Heisenberg network of six spins with a mode that reaches one spin

With Pauli matrices X, Y, Z, and no cut-off on the quanta, whose energy is the unit,
H = h + a†a + gV(a + a†), g = 0.8,
h = 0.5(Z₁ + Z₂ + Z₃ + Z₄ + Z₅ + Z₆) + 0.5(X₁X₂ + Y₁Y₂ + Z₁Z₂ + X₁X₄ + Y₁Y₄ + Z₁Z₄ + X₂X₃ + Y₂Y₃ + Z₂Z₃ + X₂X₄ + Y₂Y₄ + Z₂Z₄ + X₂X₅ + Y₂Y₅ + Z₂Z₅ + X₃X₄ + Y₃Y₄ + Z₃Z₄ + X₃X₆ + Y₃Y₆ + Z₃Z₆ + X₄X₅ + Y₄Y₅ + Z₄Z₅ + X₅X₆ + Y₅Y₆ + Z₅Z₆),
V = Z₅.
Enclose the lowest energy E.

Bounds are rounded outwards (lower ones down, upper ones up). Gaps come from the printed numbers.

h has the lowest level −6.328. With |A|² = A†A, dropping |a + gV|² leaves h − 0.64V² ≥ −6.969, where
V² = 1.
The bound ignores the commutators
C = [h, V] = −i(X₂Y₅ − Y₂X₅ + X₄Y₅ − Y₄X₅ − X₅Y₆ + Y₅X₆),
D = [V, C] = −2(X₂X₅ + Y₂Y₅ + X₄X₅ + Y₄Y₅ + X₅X₆ + Y₅Y₆),
C†C = 6 + 2(X₂X₄ + Y₂Y₄ − Z₂Z₅ + X₂X₆ + Y₂Y₆ − Z₄Z₅ + X₄X₆ + Y₄Y₆ − Z₅Z₆).

Eigenstates have ⟨[H, Va]⟩ = ⟨(C − V)a − gV²⟩ = 0. Adding cg times this and its adjoint turns the square into |a + g(1 − c)V − gcC|², and leaves h − g²[(1 + c²)V² − c(1 − c)D + c²C†C]. Its lowest level, a lower bound on E for any c, is at least −6.794 at c = 0.05, −6.687 at 0.1, −6.648 at 0.15, −6.675 at 0.2 and −6.768 at 0.25 (near the best of eleven values tried, 20 ms in all). For c = 0.15 the operator is
h − 0.6544V² + 0.0816D − 0.0144C†C = −0.7408 + 0.5(Z₁ + Z₂ + Z₃ + Z₄ + Z₅ + Z₆) + 0.5(X₁X₂ + Y₁Y₂ + Z₁Z₂ + X₁X₄ + Y₁Y₄ + Z₁Z₄ + X₂X₃ + Y₂Y₃ + Z₂Z₃ + Z₂Z₄ + X₃X₄ + Y₃Y₄ + Z₃Z₄ + X₃X₆ + Y₃Y₆ + Z₃Z₆) + 0.4712(X₂X₄ + Y₂Y₄) + 0.3368(X₂X₅ + Y₂Y₅ + X₄X₅ + Y₄Y₅ + X₅X₆ + Y₅Y₆) + 0.5288(Z₂Z₅ + Z₄Z₅ + Z₅Z₆) − 0.0288(X₂X₆ + Y₂Y₆ + X₄X₆ + Y₄Y₆).

The adiabatic bound works with the coordinate q = (a + a†)/2 instead. The zero-point energy of an oscillator of frequency κ gives a†a ≥ (1 − κ²)q² − (1 − κ)/2, and what is left can be minimized at each q. The lowest level of h + 1.6qV is concave in q, so it lies above its chords, and its slope is at most 1.6 in size. At q = 0, ±0.2, …, ±1 it is at least −6.329, −6.368, −6.479, −6.645, −6.851, −7.084. With κ = 0.5 the worst piece is −6.027 − 1.03q + 0.75q² − 0.25, at q ≈ 0.687, so E ≥ −6.631. A finer and wider grid gives −6.627 at κ = 0.5, and a coherent state at q = 0 gives E ≤ −6.328.

Ritz gives −6.492 with 1 quantum, −6.5204 with 2 and −6.52688 with 4. From below, E ≥ x if every 64×64 pivot Fₙ = h + n − x − (n + 1)g²VFₙ₊₁⁻¹V is positive, where a completed square shows Fₙ ≥ n/2 for large n. With that and Ritz at 16 quanta, E is in [−6.5269961, −6.5269960] (0.1 s). Relative to the shift from h's level (≈ 0.199) the gaps are 222% (square), 61% (commutator) and 50% (adiabatic).

uncertified means | h | D | C†C
lowest level at c = 0 | −6.33 | 6.55 | 13.05
at c = 0.15 | −6.32 | 6.24 | 12.96
Ritz state, with ⟨a†a⟩ ≈ 0.11 | −6.18 | 5.83 | 12.98

As g varies, with the lower bounds on the left:
g | square | commutator (c) | adiabatic (κ) | E | coherent state
0.2 | −6.369 | −6.348 (0.15) | −6.346 (0.97) | [−6.340, −6.339] | −6.328
0.4 | −6.489 | −6.406 (0.15) | −6.395 (0.88) | [−6.373, −6.372] | −6.328
0.6 | −6.689 | −6.505 (0.15) | −6.484 (0.7) | [−6.433, −6.432] | −6.328
0.8 | −6.969 | −6.648 (0.15) | −6.627 (0.5) | [−6.527, −6.526] | −6.328
1.2 | −7.769 | −7.093 (0.15) | −7.185 (0.2) | [−6.897, −6.896] | −6.739
1.6 | −8.889 | −7.875 (0.1) | −8.169 (0.1) | [−7.733, −7.732] | −7.694